Two protons and eight neutrons in the 0g9/2 shell with a Gaussian force: bounds on the lowest I = 7, T = 3 level

Two protons and eight neutrons occupy one j = 9/2 orbit, a finite basis of 20 states, as in the simplest model of ⁹⁰Mo on a ⁸⁰Zr core. In MeV,
H = −2 n₀ − 0.87 n₁ − 1.09 n₂ − 1.2 n₃ − 0.3 n₄ − 1.33 n₅ + 0.16 n₆ − 1.68 n₇ + 0.68 n₈ − 4.2 n₉,
where n_J counts the pairs of angular momentum J = 0, …, 9 (isospin 1 for even J, 0 for odd). The pair energies come, scaled and rounded, from an attraction ∝ exp(−r²/μ²) in even partial waves, and a repulsion half as strong in odd ones, with μ = 1.5 in units of the oscillator length. Bound E, the lowest of the twelve levels with total spin I = 7 and isospin T = 3.

Bounds are rounded outwards (lower ones down, upper ones up), and the certificate's collected terms down. Gaps and percentages come from the printed numbers.

⟨H⟩ depends only on the mean n_J ≥ 0, so minimizing it under any conditions that every state obeys bounds E from below. There are 10·9/2 = 45 pairs, so E ≥ 45·(−4.2) = −189. Written as a sum over pairs, T² fixes Y = n₀ + n₂ + n₄ + n₆ + n₈ at T(T + 1)/2 + 3·10·8/8 = 36. Likewise I² fixes X = 2 n₁ + 6 n₂ + 12 n₃ + 20 n₄ + 30 n₅ + 42 n₆ + 56 n₇ + 72 n₈ + 90 n₉ at I(I + 1) + 10·8·j(j + 1) = 56 + 1980 = 2036. These sum rules give −64.17, at n₀ = 683/36, n₈ = 613/36 and n₉ = 9.

The square of the rank-k multipole operator (k = 2, …, 9) can't be negative. Recoupled into pairs, it is G_k = 10 + 2 Σ R_k(J) n_J ≥ 0, with R_k(J) = −10(−1)^J{9/2 9/2 J; 9/2 9/2 k} (a 6j symbol). The isovector one (k ≥ 1) is G′_k = 30 + 2 (Σ_(J even) − 3 Σ_(J odd)) R_k(J) n_J ≥ 0. The SO(5) quasi-spin Casimir gives n₀ = [(10 − v)(16 − v)/4 + t(t + 1) − 12]/10 at seniority v and reduced isospin t. State counting allows (v, t) = (4, 2), (4, 1) and (4, 0), with n₀ = 6/5, 4/5 and 3/5, so 3/5 ≤ n₀ ≤ 6/5.

Of these 19 inequalities the minimum violates ten. Each step imposes the violated one that raises the bound most. Only the closest runners-up are named, and bounds come from the unrounded minima.
1. G₉ = 10 − (92378 n₀ − 75582 n₁ + 50388 n₂ − 27132 n₃ + 11628 n₄ − 3876 n₅ + 969 n₆ − 171 n₇ + 19 n₈ − n₉)/46189 is −28.0 there. Imposing G₉ ≥ 0 gives E ≥ −43.23, at n₀ ≈ 4.06, n₄ ≈ 5.25, n₆ ≈ 26.69 and n₉ = 9. In its place, G′₁ (which was −37) would give −47.15, G′₃ (which was −40) would give −50.58 and n₀ ≤ 6/5 would give −50.86.
2. G′₁ = 30 − (198 n₀ − 570 n₁ + 174 n₂ − 450 n₃ + 118 n₄ − 234 n₅ + 30 n₆ + 78 n₇ − 90 n₈ + 486 n₉)/99 is −36.6 there. Imposing G′₁ ≥ 0 gives E ≥ −34.35, at n₀ ≈ 6.88, n₁ ≈ 2.58, n₆ ≈ 21.46, n₈ ≈ 7.66 and n₉ ≈ 6.42. In its place, G′₂ (which was −17) would give −41.90, G₇ (which was −16) would give −42.60 and n₀ ≤ 6/5 would give −42.72.
3. Imposing n₀ ≤ 6/5 gives E ≥ −32.85, at n₀ = 6/5, n₁ ≈ 2.58, n₂ ≈ 10.60, n₆ ≈ 11.77, n₈ ≈ 12.43 and n₉ ≈ 6.42. In its place, G₅ (which was −14) would give −33.14.
4. G₃ = 10 − (6006 n₀ + 4550 n₁ + 2093 n₂ − 555 n₃ − 2429 n₄ − 2709 n₅ − 1120 n₆ + 1568 n₇ + 2940 n₈ − 1764 n₉)/3003 is −7.7 there. Imposing G₃ ≥ 0 gives E ≥ −31.67, at n₀ = 6/5, n₁ ≈ 0.7256, n₂ ≈ 8.876, n₃ ≈ 2.088, n₆ ≈ 15.567, n₈ ≈ 10.357 and n₉ ≈ 6.186. In its place, G′₂ (which was −4.3) would give −32.58.
5. G₆ = 10 + (858 n₀ + 130 n₁ − 416 n₂ − 160 n₃ + 328 n₄ + 104 n₅ − 365 n₆ + 247 n₇ − 75 n₈ + 9 n₉)/429 is −11.7 there. Imposing G₆ ≥ 0 gives E ≥ −31.37, at n₀ = 6/5, n₁ ≈ 0.726, n₂ ≈ 7.65, n₃ ≈ 2.09, n₄ ≈ 5.94, n₆ ≈ 7.97, n₈ ≈ 13.24 and n₉ ≈ 6.19. In its place, G′₂ (which was −3.3) would give −31.46.
Now all 19 hold. For a certificate, subtract the conditions with rounded multipliers, collect terms, and give all 45 pairs the lowest coefficient:
H ≥ H − 0.19886 G₉ − 0.38266 G′₁ − 0.45096 (6/5 − n₀) − 0.16191 G₃ − 0.025661 G₆ − 3.0645 (Y − 36) − 0.0084542 (X − 2036)
≥ 111.6494 − 3.1781 n₀ − 3.1780 n₁ − 3.1781 n₂ − 3.1780 n₃ − 3.1781 n₄ − 2.6571 n₅ − 3.1781 n₆ − 1.7830 n₇ − 3.1780 n₈ − 3.1781 n₉
≥ 111.6494 − 45·3.1781 ≥ −31.37.
Leaving out one group at a time, the linear program falls to −40.63 without the G′_k, to −34.40 without the odd-rank G_k, to −31.83 without seniority and to −31.46 without the even-rank G_k.

Trial states in this sector bound E from above. One of greatest G₂, with n_J ≈ 0.80, 0.77, 4.61, 0.95, 7.40, 1.90, 9.97, 1.89, 13.22, 3.49, gives E ≤ −20.41. The best I = 7, T = 3 vector in 68 determinants (60 ms), with n_J ≈ 0.80, 0.62, 4.48, 1.00, 7.57, 1.90, 10.27, 1.88, 12.88, 3.60, gives E ≤ −20.89. The best vector's excess of 10.48 MeV over −31.37 comes from the certificate's terms (multiplier times value in the unrounded state), led by 0.38266·13.6 for G′₁ (50%), 1.3951·1.88 for n₇ (25%), 0.521·1.90 for n₅ (9%), 0.16191·4.71 for G₃ (7%) and 0.19886·3.16 for G₉ (6%).

For O of the form a†a†a† (T1) or a†a†a (T2), the three-body terms of O†O + OO† ≥ 0 cancel, which leaves 49 matrix conditions on the n_J, of size ≤ 10. Step 5 violates 20, above all T2 at rank 5/2 and isospin 1/2. That one implies 59 n₀ − 51 n₁ + 11 n₂ − 37 n₃ + 36 n₄ + 67 n₅ − 14 n₆ + 98 n₇ − 14 n₈ − 35 n₉ ≥ 0, where step 5 has −259, and this cut alone gives −30.40. With all 49, a minimum (uncertified) has n_J ≈ 1.20, 0.55, 5.85, 1.49, 6.79, 1.12, 8.67, 1.42, 13.49, 4.42.
conditions | E ≥ | gap | time
sum rules | −64.17 | 887% | <1 ms
linear program | −31.37 | 215% | 3 ms
+ T1 | −28.57 | 157% | 40 ms
+ T2 | −24.95 | 83% | 0.1 s
Gaps to the upper bound are shares of the 4.88 MeV spread of the pair energies. So −24.95 ≤ E ≤ −20.89 MeV, with the lower bound from the T2 row, whose own certificate isn't printed.

Nearby spins have these numbers of levels, two lower bounds and upper bound.
I | levels | linear program | + T1, T2 | E ≤
3 | 9 | −31.74 | −25.42 | −22.27
4 | 15 | −31.91 | −25.49 | −22.63
5 | 12 | −31.59 | −25.29 | −21.54
6 | 16 | −31.73 | −25.22 | −21.99
7 | 12 | −31.37 | −24.95 | −20.89
8 | 14 | −31.49 | −24.82 | −21.44
9 | 9 | −31.08 | −24.49 | −20.38
10 | 10 | −30.91 | −24.20 | −20.78
A further trial vector, of unrestricted spin, puts the lowest T = 3 level at or below −23.98. Run on all 17 possible spins, listed or not, the linear program excludes none. Adding T1 and T2 leaves I ≤ 10, the least bound among the rest being −23.51 at I = 12.